Moment hierarchy for a compass-type model on an eight-coordinated cubic net, K = (−0.3, −1, −0.5)

Spins 1/2 with Pauli matrices σ = (X, Y, Z) sit on an infinite eight-coordinated cubic net. Its 3D cell has six sites (A1 to A4, B1, B2), and A2(0,0,1) is A2 shifted by (0,0,1) cells. Each cell's 24 bonds form three symmetry classes:
class 1, K₁ = −0.3: x-bonds A1–A2, A1–A4, A2–A3, A3–A4; y-bonds A1–A2(0,0,1), A1–A4(1,1,1), A2–A3(1,0,0), A3–A4(0,1,0) (making a connected net)
class 2, K₂ = −1: x-bonds A1–B2(−1,−2,0), A2–B2(0,0,1), A3–B2(−1,−1,−1), A4–B2(−2,−1,0); y-bonds A1–B1(−1,1,1), A2–B1, A3–B1(0,2,1), A4–B1(−1,0,−1) (making separate nets)
class 3, K₃ = −0.5: z-bonds A1–B1(−1,0,1), A1–B2(−2,−2,0), A2–B1(1,1,1), A2–B2(0,−1,1), A3–B1(0,2,0), A3–B2, A4–B1(−2,0,−1), A4–B2(−2,−1,−1) (making a connected net)
H = Σ K σᵞᵢσᵞⱼ counts each bond once. Here γ is the bond's own axis. Bound the ground-state energy per site, e.

Bounds and proved ranges are rounded outwards (lower ends down, upper ends up). Gaps and percentages come from the printed numbers.

Let k₁, k₂, k₃ be the means of ⟨σᵞσᵞ⟩ over each class. Then e = −0.4 k₁ − (4/3)k₂ − (2/3)k₃. A symmetry that permutes the bonds' axes permutes X, Y and Z with them, by a rotation that includes time reversal if the permutation is odd. Squares give a first bound. Products are symmetrized, so that anticommuting strings cancel, and a string outside H is bounded by ±1.
Call A1 site 0 and A2, A4, A2(0,0,1), A4(1,1,1), B2(−1,−2,0), B1(−1,1,1), B1(−1,0,1), B2(−2,−2,0) sites 1 to 8, with T₁ = X₀X₁+X₀X₂+Y₀Y₃+Y₀Y₄, T₂ = X₀X₅+Y₀Y₆ and T₃ = Z₀Z₇+Z₀Z₈. For V = −2.03 + 0.13 T₁ + T₂ + 0.48 T₃,
  0 ≤ V² = 4.1209 − 0.5278 T₁ − 4.06 T₂ − 1.9488 T₃ + 0.0169 T₁² + 0.26 T₁T₂ + 0.1248 T₁T₃ + T₂² + 0.96 T₂T₃ + 0.2304 T₃².
On average T₁ = 4k₁, T₂ = 2k₂, T₃ = 2k₃, T₁² ≤ 8, T₁T₂ ≤ 4, T₁T₃ = 0, T₂² = 2, T₂T₃ = 0 and T₃² ≤ 4, so −2.1112 k₁ − 8.12 k₂ − 3.8976 k₃ ≥ −8.2177.
Multiplying by 0.1642 gives e ≥ −1.34935 + R, with the remainder R = −0.05335 k₁ − 0.00003 k₂ − 0.02669 k₃ (rounded away from zero). Since k₁ ≤ 1, k₂ ≤ 1 and k₃ ≤ 1, R ≥ −0.08007. So e ≥ −1.4295.

Any state bounds e from above. These repeat a unit along the given cell vectors, perhaps with commuting or disjoint gates on top, so that interval arithmetic can evaluate them on the infinite lattice.
optimized unit | repeated by | e ≤
six unentangled spins | (1,0,0) (0,1,0) (0,0,1) | −1.1428
six spins with 24 commuting gates exp(−iθSᶻSᶻ), one a bond, in local axes | (1,0,0) (0,1,0) (0,0,1) | −1.1807
one 12-site cluster | (1,1,0) (1,0,1) (0,1,1) | −1.1428
one 12-site cluster joined by three 4-site gates | (1,1,0) (1,0,1) (0,1,1) | −1.1475

The matrix ⟨P†Q⟩ over any list of operators is positive semidefinite in every state. A ground state averaged over symmetries keeps its energy, so entries can be equated under translations and 8 point operations, and many vanish or coincide by spin symmetries and time reversal. Optimizing over the remaining entries, or moments, is a semidefinite program, whose dual certificate is verified in interval arithmetic. Lists are centred on A1 and B1, with 1 included, and reach is the sum of an operator's sites' distances from the centre, in bonds. For example, with A1, A2, A2(0,0,1), B2(−1,−2,0) as sites 0 to 3, the matrix's real part includes
P \ Q | X₀ | X₁ | X₃ | iZ₀Y₂
X₀ | 1 | k₁ | k₂ | k₁
X₁ | k₁ | 1 | ⟨X₁X₃⟩ | 0
X₃ | k₂ | ⟨X₁X₃⟩ | 1 | 0
iZ₀Y₂ | k₁ | 0 | 0 | 1

rung | operators added (how many at each centre) | moments | e ≥ | relative gap to −1.1807 | uncertified k₁, k₂, k₃ | seconds
1 | X, Y, Z to reach 1 (27+27); H's own bond strings to reach 1 (8+8) | 75 | −1.3953 | 18% | 0.62, 0.62, 0.48 | <0.1
2 | X, Y, Z to reach 2 (183+183) | 704 | −1.3953 | 18% | 0.62, 0.62, 0.48 | 0.3
3 | other Pauli strings on bonds to reach 1 (64+64) | 704 | −1.2593 | 6.7% | 0.47, 0.64, 0.32 | 0.6
4 | X, Y, Z to reach 3 (711+711) | 2482 | −1.2334 | 4.5% | 0.48, 0.66, 0.25 | 21

Starting from rung 3's −1.2593, each group of operators is either dropped or extended by one shell, and the extensions' gains were used to choose rung 4:
operators | e ≥ if dropped | next reach (how many) | moments | e ≥ if extended
X, Y, Z | −1.3953 | 3 (711+711) | 2482 | −1.2334
H's own bond strings | −1.2593 | 3 (64+64) | 2234 | −1.2593
other Pauli strings on bonds | −1.3953 | not run | – | –
Of the extensions that were run, that of X, Y, Z gains most, 0.0259 or 33% of that rung's gap.

Rung 4 raises the −1.4295 worked out above to −1.2334, with a separate certificate that isn't printed. So −1.2334 ≤ e ≤ −1.1807, which is 0.0379 to 0.0906 below the unentangled state's −1.1428. Diagonalizing 12 sites with periods (1,1,0) (1,0,1) (0,1,1) gives an uncertified −1.1983. Minimizing and maximizing a mean under rung 3 and e ≤ −1.1807 bounds it too.
symmetry-averaged mean | rung 4, uncertified | best trial state | proved range
k₁ | 0.476 | 0.507 | 0.234 to 0.583
k₂ | 0.656 | 0.683 | 0.482 to 0.706
k₃ | 0.252 | 0.101 | 0.047 to 0.580

At other values of K₁, rung 3 and a state with commuting gates, its repeating unit and angles chosen afresh for each row, give these bounds, beside the rung's uncertified means:
K₁ | e ≥ | e ≤ | relative gap | k₁ | k₂ | k₃
−0.9 | −1.6703 | −1.5939 | 4.8% | 0.54 | 0.65 | 0.22
−0.7 | −1.5276 | −1.4549 | 5.0% | 0.53 | 0.65 | 0.25
−0.5 | −1.3899 | −1.3170 | 5.5% | 0.50 | 0.65 | 0.28
−0.1 | −1.1395 | −1.0471 | 8.8% | 0.42 | 0.63 | 0.36
0.1 | −1.1395 | −1.0471 | 8.8% | −0.42 | 0.63 | 0.36
0.5 | −1.3899 | −1.3170 | 5.5% | −0.50 | 0.65 | 0.28